Order of two Bloch levels at Γ in an orthorhombic lattice with space group Pna2₁

A particle in the infinite continuum has H = −∇² + V, with

V = 0.3 C₁ − 0.3 C₂ − 0.4 C₃ + 0.4 C₄
C₁ = sin y cos z
C₂ = cos x cos y
C₃ = sin x cos y sin z
C₄ = sin x cos y cos z

The coordinates are the phases bᵢ·r of the cell's reciprocal basis, so ∇² = ∂x² + 1.5∂y² + 0.5∂z², with energies in units of ħ²b₁²/2m. Reciprocal vectors G = (h, j, l) have integer entries, and |G|² = h² + 1.5j² + 0.5l².

At Bloch vector k = (0, 0, 0), sector A is even under (x, y, z) → (−x + π, y + π, z + π), and odd under (x + π, −y + π, z). Sector B is odd under (−x + π, y + π, z + π) and (x + π, −y + π, z). Bound their lowest levels, E_A and E_B, and Δ = E_B − E_A.

Bounds are rounded outwards (lower ones down, upper ones up). Percentages, and bounds on Δ for this V, come from the printed numbers.

Term by term V ≥ −(0.3×1 + 0.3×1 + 0.4×1 + 0.4×1) = −1.4, and subdividing the cell proves V ≥ v = −0.68.

Sector A has symmetrized waves of kinetic energy 1, 1.5, 1.5, …, of which 16 are needed.

function | kinetic energy t | mean square
f₁ = sin x | 1 | 1/2
f₂ = cos x cos z | 1.5 | 1/4
f₃ = cos y cos z | 2 | 1/4
f₄ = cos y sin z | 2 | 1/4
f₅ = sin x sin y cos z | 3 | 1/8
f₆ = sin x sin 2z | 3 | 1/4
f₇ = sin x cos 2z | 3 | 1/4
f₈ = sin 2x cos y | 5.5 | 1/4
f₉ = cos 2x cos y cos z | 6 | 1/8
f₁₀ = cos 2x cos y sin z | 6 | 1/8
f₁₁ = sin 2y | 6 | 1/2
f₁₂ = sin x cos 2y | 7 | 1/4
f₁₃ = cos x cos 2y cos z | 7.5 | 1/8
f₁₄ = sin 2y cos 2z | 8 | 1/4
f₁₅ = sin x cos 2y sin 2z | 9 | 1/8
f₁₆ = sin x cos 2y cos 2z | 9 | 1/8

C₁f₁ = f₅
C₂f₁ = (1/2) f₈
C₃f₁ = (1/2) f₄ − (1/2) f₁₀
C₄f₁ = (1/2) f₃ − (1/2) f₉
Vf₁ = 0.2 f₃ − 0.2 f₄ + 0.3 f₅ − 0.15 f₈ − 0.2 f₉ + 0.2 f₁₀
C₁f₃ = (1/4) f₁₁ + (1/4) f₁₄
C₂f₃ = (1/2) f₂ + (1/2) f₁₃
C₃f₃ = (1/4) f₆ + (1/4) f₁₅
C₄f₃ = (1/4) f₁ + (1/4) f₇ + (1/4) f₁₂ + (1/4) f₁₆
Vf₃ = 0.1 f₁ − 0.15 f₂ − 0.1 f₆ + 0.1 f₇ + 0.075 f₁₁ + 0.1 f₁₂ − 0.15 f₁₃ + 0.075 f₁₄ − 0.1 f₁₅ + 0.1 f₁₆

So f₁ has energy θ = 1, and squared couplings (after normalization) w₃ = 0.2²/2 = 0.02, w₄ = 0.2²/2 = 0.02, w₅ = 0.3²/4 = 0.0225, w₈ = 0.15²/2 = 0.01125, w₉ = 0.2²/4 = 0.01 and w₁₀ = 0.2²/4 = 0.01. Orthogonal to f₁ and f₃, H ≥ t + v ≥ 1.5 − 0.68 = 0.82. So E = 0.798 is a lower bound if the Schur complement of H − E on f₁ and f₃ is nonnegative. Each other function lowers that by at most the product of its couplings over t + v − E, which leaves 1/2 × [[a, b], [b, c]], with
a = 0.202 − 0.02/0.522 − 0.0225/1.522 − 0.01125/4.022 − 0.02/4.522 ≥ 0.1416
c = 0.601 − 0.01125/0.022 − 0.01/1.522 − 0.005625/4.522 − 0.005/5.522 − 0.005625/6.022 − 0.0028125/6.522 − 0.005/7.522 ≥ 0.0788
b = 0.1
As a > 0 and ac ≥ b², E_A ≥ 0.798. From above, f₁ + u f₃ has energy (1 + 0.2 u + u²)/(1 + 0.5 u²), and u = −0.2 gives E_A ≤ 0.981.

Sector B starts at t = 1, 1.5, 1.5, …, of which twelve are needed.

function | t | mean square
g₁ = cos x | 1 | 1/2
g₂ = sin x sin z | 1.5 | 1/4
g₃ = sin x cos z | 1.5 | 1/4
g₄ = cos y | 1.5 | 1/2
g₅ = cos x sin y cos z | 3 | 1/8
g₆ = cos 2x cos y | 5.5 | 1/4
g₇ = sin 2x cos y sin z | 6 | 1/8
g₈ = sin 2x cos y cos z | 6 | 1/8
g₉ = sin 2y cos z | 6.5 | 1/4
g₁₀ = cos x cos 2y | 7 | 1/4
g₁₁ = sin x cos 2y sin z | 7.5 | 1/8
g₁₂ = sin x cos 2y cos z | 7.5 | 1/8

C₁g₁ = g₅
C₂g₁ = (1/2) g₄ + (1/2) g₆
C₃g₁ = (1/2) g₇
C₄g₁ = (1/2) g₈
Vg₁ = −0.15 g₄ + 0.3 g₅ − 0.15 g₆ − 0.2 g₇ + 0.2 g₈
C₁g₄ = (1/2) g₉
C₂g₄ = (1/2) g₁ + (1/2) g₁₀
C₃g₄ = (1/2) g₂ + (1/2) g₁₁
C₄g₄ = (1/2) g₃ + (1/2) g₁₂
Vg₄ = −0.15 g₁ − 0.2 g₂ + 0.2 g₃ + 0.15 g₉ − 0.15 g₁₀ − 0.2 g₁₁ + 0.2 g₁₂

Here θ = 1, and w₄ = 0.15² = 0.0225, w₅ = 0.3²/4 = 0.0225, w₆ = 0.15²/2 = 0.01125, w₇ = 0.2²/4 = 0.01 and w₈ = 0.2²/4 = 0.01. Keeping g₁ and g₄, with E = 0.756 below 1.5 − 0.68:
a = 0.244 − 0.0225/1.564 − 0.01125/4.064 − 0.02/4.564 ≥ 0.2224
c = 0.744 − 0.04/0.064 − 0.01125/5.064 − 0.01125/5.564 − 0.02/6.064 ≥ 0.1114
b = −0.15
As a > 0 and ac ≥ b², E_B ≥ 0.756. From above, g₁ + u g₄ has energy (1 − 0.3 u + 1.5 u²)/(1 + u²), and u = 0.28 gives E_B ≤ 0.959.

So far −0.225 ≤ Δ ≤ 0.161, which leaves the order open. Now let P project on a sector's n functions of least kinetic energy, listed above or not. Ritz's upper bound ignores the rest. Schur's lower bound keeps the couplings to them, but lowers V to −0.68 among them. Aronszajn's lowers W = V + 0.68 ≥ 0 to WP(PWP)⁻¹PW, and also bounds the second level, which Temple's inequality needs.

sector | n | Ritz (upper) | Schur | Aronszajn | Temple | (upper − best lower)/splitting | time
A | 1 | 1.00 | 0.81 | 0.81 | no bound | 3009% | 7 ms
A | 3 | 1.00 | 0.87 | 0.89 | 0.63 | 1742% | 4 ms
A | 10 | 0.9490 | 0.9412 | 0.9414 | 0.8809 | 120% | 4 ms
A | 23 | 0.94254 | 0.94228 | 0.94228 | 0.93907 | 4.1% | 6 ms
A | 52 | 0.9423056 | 0.9423034 | 0.9423034 | 0.9422456 | 0.035% | 10 ms
A | 116 | 0.94230358 | 0.94230357 | 0.94230357 | 0.94230337 | 0.00016% | 57 ms
B | 1 | 1.00 | 0.72 | 0.75 | no bound | 3959% | 4 ms
B | 4 | 0.953 | 0.930 | 0.931 | 0.799 | 348% | 4 ms
B | 9 | 0.9427 | 0.9350 | 0.9351 | 0.8524 | 120% | 4 ms
B | 20 | 0.93643 | 0.93593 | 0.93594 | 0.92876 | 7.8% | 5 ms
B | 46 | 0.9359964 | 0.9359880 | 0.9359881 | 0.9357468 | 0.13% | 9 ms
B | 103 | 0.93598851 | 0.93598848 | 0.93598848 | 0.93598777 | 0.00048% | 30 ms

Hence −0.00631510 ≤ Δ ≤ −0.00631506, and B is lower. Among all the levels at this k (uncertified), E_A is band 5 and E_B is band 4.

First-order perturbation theory gives Δ = 0, missing the splitting. Second order gives 1 − 0.04/1 − 0.0225/2 − 0.01125/4.5 − 0.02/5 ≈ 0.942250 for A, which is provably too low, by about 0.85% of |Δ|. For B it gives 1 − 0.0225/0.5 − 0.0225/2 − 0.01125/4.5 − 0.02/5 ≈ 0.937250, which is provably too high, by about 20% of |Δ|.

With λV in place of V, the two unrounded second-order sums predict Δ ≈ −0.005 λ².

λ | predicted | certified Δ
−1 | −0.00500 | [−0.00632, −0.00631]
0.25 | −0.000313 | [−0.000320, −0.000319]
0.5 | −0.00125 | [−0.00136, −0.00135]
1 | −0.00500 | [−0.00632, −0.00631]
2 | −0.0200 | [−0.0277, −0.0276]
4 | −0.0800 | [−0.0563, −0.0562]